Randomly cut springs in a harmonic stacked honeycomb lattice: the zero-point energy

Atoms of mass 1 on the infinite stacked honeycomb lattice (honeycomb layers directly above one another) have one displacement x each. A site has 3 in-plane bonds and 2 interlayer bonds. A bond costs ½K(x_i − x_j)², with K = 4 (in-plane) and 1 (interlayer). Independently, with probability 1/3, each bond is removed.
Bound the quantum ground-state energy per atom, e, with ħ = 1.

Bounds and ranges, including those in percent, are rounded outwards (lower ends down, upper ends up). Gaps and other percentages come from the printed bounds.

Let ξ = 1 or 0 be the factor on a bond's stiffness, so that ξ_k = ⟨ξᵏ⟩ = 2/3 for every k ≥ 1. With D the force-constant matrix in mass-weighted coordinates, e = ½ tr √D per atom. This is 1.79739 to 1.79750 if every ξ = 1, and 0 if every ξ = 0. It is jointly concave in the ξ's and, as a trace norm, jointly convex in their square roots. By Jensen's inequality, the uniform crystal with ξ = 2/3 gives e ≤ 1.468, and that with ξ = 4/9 = ⟨√ξ⟩² gives e ≥ 1.198. The latter is also the energy of two pure domains, up to rounding.

At most μ₀ = 1 mode per atom can have ω > 0. The moments μ_k = tr Dᵏ per atom are sums over closed walks on the springs. Staying on one has the weight K(1/m_i + 1/m_j), and stepping to another at the same atom ±K/m. Using one bond j times brings a factor ξ_j:
μ₁ = 14ξ₁ = 28/3
μ₂ = 100ξ₂ + 146ξ₁² = 1184/9
μ₃ = 776ξ₃ + 3036ξ₁ξ₂ + 1032ξ₁³ = 19552/9
μ₄ = 6160ξ₄ + 31136ξ₁ξ₃ + 15570ξ₂² + 44356ξ₁²ξ₂ + 4416ξ₁⁴ = 1049752/27
μ₅ = 49184ξ₅ + 308240ξ₁ξ₄ + 331300ξ₂ξ₃ + 582740ξ₁²ξ₃ + 559820ξ₁ξ₂² + 371760ξ₁³ξ₂ + 16320ξ₁⁵ = 59223056/81

Now 2e sums ω over the modes, and μ_k sums ω²ᵏ. By Hölder's inequality, e ≤ ½√(μ₀μ₁) ≤ 1.5276 and e ≥ ½√(μ₁³/μ₂) ≥ 1.2429. Polynomials that are nonnegative for ω ≥ 0 and have no odd power beyond ω, summed over the modes, do better:
(ω − 2)²(ω − 4)²(ω² + 12ω + 44) = ω⁶ − 48ω⁴ + 1200ω² − 3456ω + 2816 ≥ 0, so 6912e ≤ 2816μ₀ + 1200μ₁ − 48μ₂ + μ₃, or e ≤ 1.4285.
ω(ω − 3)²(ω − 4)²(61ω³ + 854ω² + 4309ω + 8232) = 61ω⁸ − 3194ω⁶ + 64621ω⁴ − 762480ω² + 1185408ω ≥ 0, so 2370816e ≥ 762480μ₁ − 64621μ₂ + 3194μ₃ − 61μ₄, or e ≥ 1.3423.

Such polynomials with n double roots need the moments up to μ_2n, and the best roots are Gauss nodes. The moments are exact, from an expansion in the fluctuations of ξ with the listed number of terms.
n | μ_2n/μ_(2n−1) | terms | e ≥ | e ≤ | gap/upper bound | seconds from n − 1 to n
2 | 17.9 | 180 | 1.351 | 1.428 | 5.4% | 0.003
3 | 19.5 | 1823 | 1.382 | 1.413 | 2.2% | 0.008
4 | 20.4 | 17774 | 1.3938 | 1.4089 | 1.1% | 0.05
5 | 21.0 | 169957 | 1.3990 | 1.4074 | 0.60% | 0.6
6 | 21.4 | 1606915 | 1.4016 | 1.4067 | 0.36% | 7
In all, 1.4016 ≤ e ≤ 1.4067.

The random mixture lies 16.9% to 17.4% above two pure domains. At other probabilities, with n = 5:
probability | μ₁ | μ₂ | e ≥ | e ≤ | excess over domains
0.1 | 12.6 | 208.26 | 1.68752 | 1.69034 | 4.3% to 4.5%
0.25 | 10.5 | 157.125 | 1.5091 | 1.5145 | 11.9% to 12.4%
0.5 | 7 | 86.5 | 1.1454 | 1.1657 | 27.4% to 29.8%
0.75 | 3.5 | 34.125 | 0.6480 | 0.6576 | 44.2% to 46.4%
0.9 | 1.4 | 11.46 | 0.27458 | 0.27538 | 52.7% to 53.3%